3-state Potts model on the three-layer fcc(111) film, with J₁, J₁′, J₁″, J₂ and J₃

The infinite three-layer fcc(111) film consists of the integer points (x, y, z) with x − y ≡ z mod 3 and z = 0, 2 (type A) or 1 (type B), with metric R² = x² + xy + y² + 2z². Each site has one of 3 colours s, and H = Σ J δ(sᵢ, sⱼ), counting each pair once, with couplings labelled by symmetry class.

class | R² | example | pairs per site
1 | 3 | (0,0,0) to (1,1,0), A–A | 2
1′ | 3 | (0,0,0) to (1,0,1), A–B | 2
1″ | 3 | (1,0,1) to (0,2,1), B–B | 1
2 | 6 | (0,0,0) to (0,2,1), A–B | 2
3 | 9 | (0,0,0) to (2,1,1), A–B | 4

Bound the ground-state energy per site, E₀, for (J₁, J₁′, J₁″, J₂, J₃) = (3, −1, −2, 1, 1), (−8, 3, 7, 1, −1) and (4, 1, −3, 1, 4).

With spatial averages P = ⟨δ(sᵢ, sⱼ)⟩, the energy per site is E = 2J₁P₁ + 2J₁′P₁′ + J₁″P₁″ + 2J₂P₂ + 4J₃P₃. An inequality that holds in every state of a small cluster can be averaged over all the cluster's symmetry images. That makes it a linear constraint on these moments in any configuration, periodic or not. Below, a, b, c, … are the values on a cluster's sites, in order, and brackets give the classes of their pairs. Each step adds a constraint that the last optimum violates, and minimizes E again. The steps were picked from a wider search, with the final certificate known.

For (3, −1, −2, 1, 1), E = 6P₁ − 2P₁′ − 2P₁″ + 2P₂ + 4P₃. Term by term, E ≥ −4 at the moments (P₁, P₁′, P₁″, P₂, P₃) = (0, 1, 1, 0, 0).
On the right triangle a (0,0,0), b (1,0,1), c (0,2,1) [ab in class 1′; bc in 1″; ac in 2], weights 1, −1, 1 give ⟨Σ N²⟩ = 3 − 2P₁′ − 2P₁″ + 2P₂ ≥ 1, or L₁ = 1 − P₁′ − P₁″ + P₂ ≥ 0. Here N is the total weight of the sites of one colour, and 3 integers with a given sum have the least Σ N² when as equal as possible. It was −1 at the last optimum; now linear programming gives E ≥ −2 at (0, 1, 1, 1, 0).
On the tetrahedron a (2,−1,0), b (0,0,0), c (1,0,1), d (0,2,1) [ab in 1; ac, bc in 1′; cd in 1″; bd in 2; ad in 3], weights 1, 1, −1, 1 give ⟨Σ N²⟩ = 4 + 2P₁ − 4P₁′ − 2P₁″ + 2P₂ + 2P₃ ≥ 1+1, or L₂ = 1 + P₁ − 2P₁′ − P₁″ + P₂ + P₃ ≥ 0. It was −1, but (0, 0, 1, 0, 0) still reaches −2.
On the tetrahedron a (2,−1,0), b (0,0,0), c (1,1,0), d (0,2,1) [ab, ac, bc in 1; cd in 1′; bd in 2; ad in 3], unit weights give ⟨Σ N²⟩ = 4 + 6P₁ + 2P₁′ + 2P₂ + 2P₃ ≥ 4+1+1, or L₃ = −1 + 3P₁ + P₁′ + P₂ + P₃ ≥ 0. It was −1; now E ≥ −4/3 at (0, 1/3, 1, 2/3, 0).
On the tetrahedron a (0,0,0), b (−1,2,0), c (1,0,1), d (2,1,1) [ab in 1; ac in 1′; cd in 1″; bc in 2; ad, bd in 3], weights 1, 1, −1, 1 give ⟨Σ N²⟩ = 4 + 2P₁ − 2P₁′ − 2P₁″ − 2P₂ + 4P₃ ≥ 1+1, or L₄ = 1 + P₁ − P₁′ − P₁″ − P₂ + 2P₃ ≥ 0. It was −1; now E ≥ −2/3 at (0, 2/3, 0, 1/3, 0).
The certificate is E + 2/3 = (4/3)L₂ + (4/3)L₃ + (2/3)L₄, in which no term is negative. From above, a search of periodic cells suggests colour 1 where 3x + z ≡ 0, 2 mod 9; colour 2 for 5, 6; otherwise colour 3 (9-site cell). Per cell 0 of 18, 6 of 18, 9 of 9, 6 of 18 and 12 of 36 pairs are alike, and the moments are (0, 1/3, 1, 1/3, 1/3), so E₀ = −2/3.
Relative to the ordering energy (a uniformly random configuration’s energy minus this one’s), 8/3 + 2/3 = 10/3, the gap went 100%, 40%, 40%, 20%, 0, and dropping one constraint reopens it to 40% (L₂), 40% (L₃) or 20% (L₄). The simpler choice of colour 1 where x − y ≡ 0, 5 mod 6; colour 2 for 1, 4; otherwise colour 3 (6-site cell) has moments (1/3, 0, 1, 0, 0), so the certificate's nonzero terms are L₂ = 1/3 and L₄ = 1/3, and it lies (4/3)·(1/3) + (2/3)·(1/3) = 2/3 above the lower bound.

For (−8, 3, 7, 1, −1), E = −16P₁ + 6P₁′ + 7P₁″ + 2P₂ − 4P₃. With L₁ to L₄, E ≥ −20 at (1, 0, 0, 0, 1).
On (0,0,0), (1,1,0), (0,−1,1) [ab in 1; ac in 1′; bc in 3], weights 1, −1, 1 give ⟨Σ N²⟩ = 3 − 2P₁ + 2P₁′ − 2P₃ ≥ 1, or L₅ = 1 − P₁ + P₁′ − P₃ ≥ 0. It was −1; now E ≥ −16 at (1, 0, 0, 0, 0).
On the tetrahedron a (0,0,0), b (1,0,1), c (2,1,1), d (0,2,1) [ab in 1′; bc, bd, cd in 1″; ad in 2; ac in 3], unit weights give ⟨Σ N²⟩ = 4 + 2P₁′ + 6P₁″ + 2P₂ + 2P₃ ≥ 4+1+1, or L₆ = −1 + P₁′ + 3P₁″ + P₂ + P₃ ≥ 0. It was −1; now E ≥ −15 at (1, 1/2, 0, 0, 1/2).
On (0,0,0), (−2,1,0), (0,2,1) [ab in 1; ac in 2; bc in 3], weights 1, −1, 1 give ⟨Σ N²⟩ = 3 − 2P₁ + 2P₂ − 2P₃ ≥ 1, or L₇ = 1 − P₁ + P₂ − P₃ ≥ 0. It was −1/2; now E ≥ −44/3 at (1, 1/3, 0, 1/3, 1/3).
The certificate is E + 44/3 = (14/3)L₅ + (4/3)L₆ + (2/3)L₇ + (32/3)(1 − P₁) + 3P₁″. Take colour 1 where 3x + z ≡ 1 mod 9; colour 2 for 4; otherwise colour 3 (9-site cell). Per cell 18 of 18, 6 of 18, 0 of 9, 6 of 18 and 12 of 36 pairs are alike, which matches the optimum, so E₀ = −44/3.
Relative to the ordering energy, −5/3 + 44/3 = 13, the gap went 41%, 10%, 2.6%, 0, and dropping one constraint reopens it to 26% (L₅), 10% (L₆) or 2.6% (L₇). For general couplings the multipliers are (4J₁′ − 2J₂ − 4J₃)/3 on L₅, (2J₁′ + 2J₂ + 4J₃)/3 on L₆, (4J₂ − 2J₁′ − 4J₃)/3 on L₇, (8J₃ − 6J₁ − 2J₁′ − 2J₂)/3 on (1 − P₁) and J₁″ − 2J₁′ − 2J₂ − 4J₃ on P₁″. Varying J₃ alone, the proof holds for −2 ≤ J₃ ≤ −1/2.

For (4, 1, −3, 1, 4), E = 8P₁ + 2P₁′ − 3P₁″ + 2P₂ + 16P₃. With L₁ to L₇, E ≥ −1/2 at (1/4, 0, 1, 1/4, 0).
On the sites of L₁, weights 1, 1, −1 give ⟨Σ N²⟩ = 3 + 2P₁′ − 2P₁″ − 2P₂ ≥ 1, or L₈ = 1 + P₁′ − P₁″ − P₂ ≥ 0. It was −1/4, but (1/4, 1/8, 1, 1/8, 0) still reaches −1/2.
On (0,0,0), (1,0,1), (2,1,1) [ab in 1′; bc in 1″; ac in 3], weights 1, −1, 1 give ⟨Σ N²⟩ = 3 − 2P₁′ − 2P₁″ + 2P₃ ≥ 1, or L₉ = 1 − P₁′ − P₁″ + P₃ ≥ 0. It was −1/8; now E ≥ −1/3 at (1/3, 0, 1, 0, 0).
The certificate is E + 1/3 = (8/3)L₃ + (2/3)L₈ + (4/3)L₉ + (1 − P₁″) + 12P₃. Take colour 1 where x − y ≡ 0, 5 mod 6; colour 2 for 1, 4; otherwise colour 3 (6-site cell). Per cell 4 of 12, 0 of 12, 6 of 6, 0 of 12 and 0 of 24 pairs are alike, which matches the optimum, so E₀ = −1/3.
Relative to the ordering energy, 25/3 + 1/3 = 26/3, the gap went 1.9%, 1.9%, 0, and dropping one constraint reopens it to 31% (L₃), 1.9% (L₈) or 1.9% (L₉). As P₁ = 1/3 + (1/3)L₃ + (1/3)L₈ + (2/3)L₉ − (1 − P₁″) − P₃, any configuration within ε of E₀ has 1/3 − ε ≤ P₁ ≤ 1/3 + (1/2)ε.

The searches whose results were kept took 0.01 s, with candidate clusters and inequalities already listed.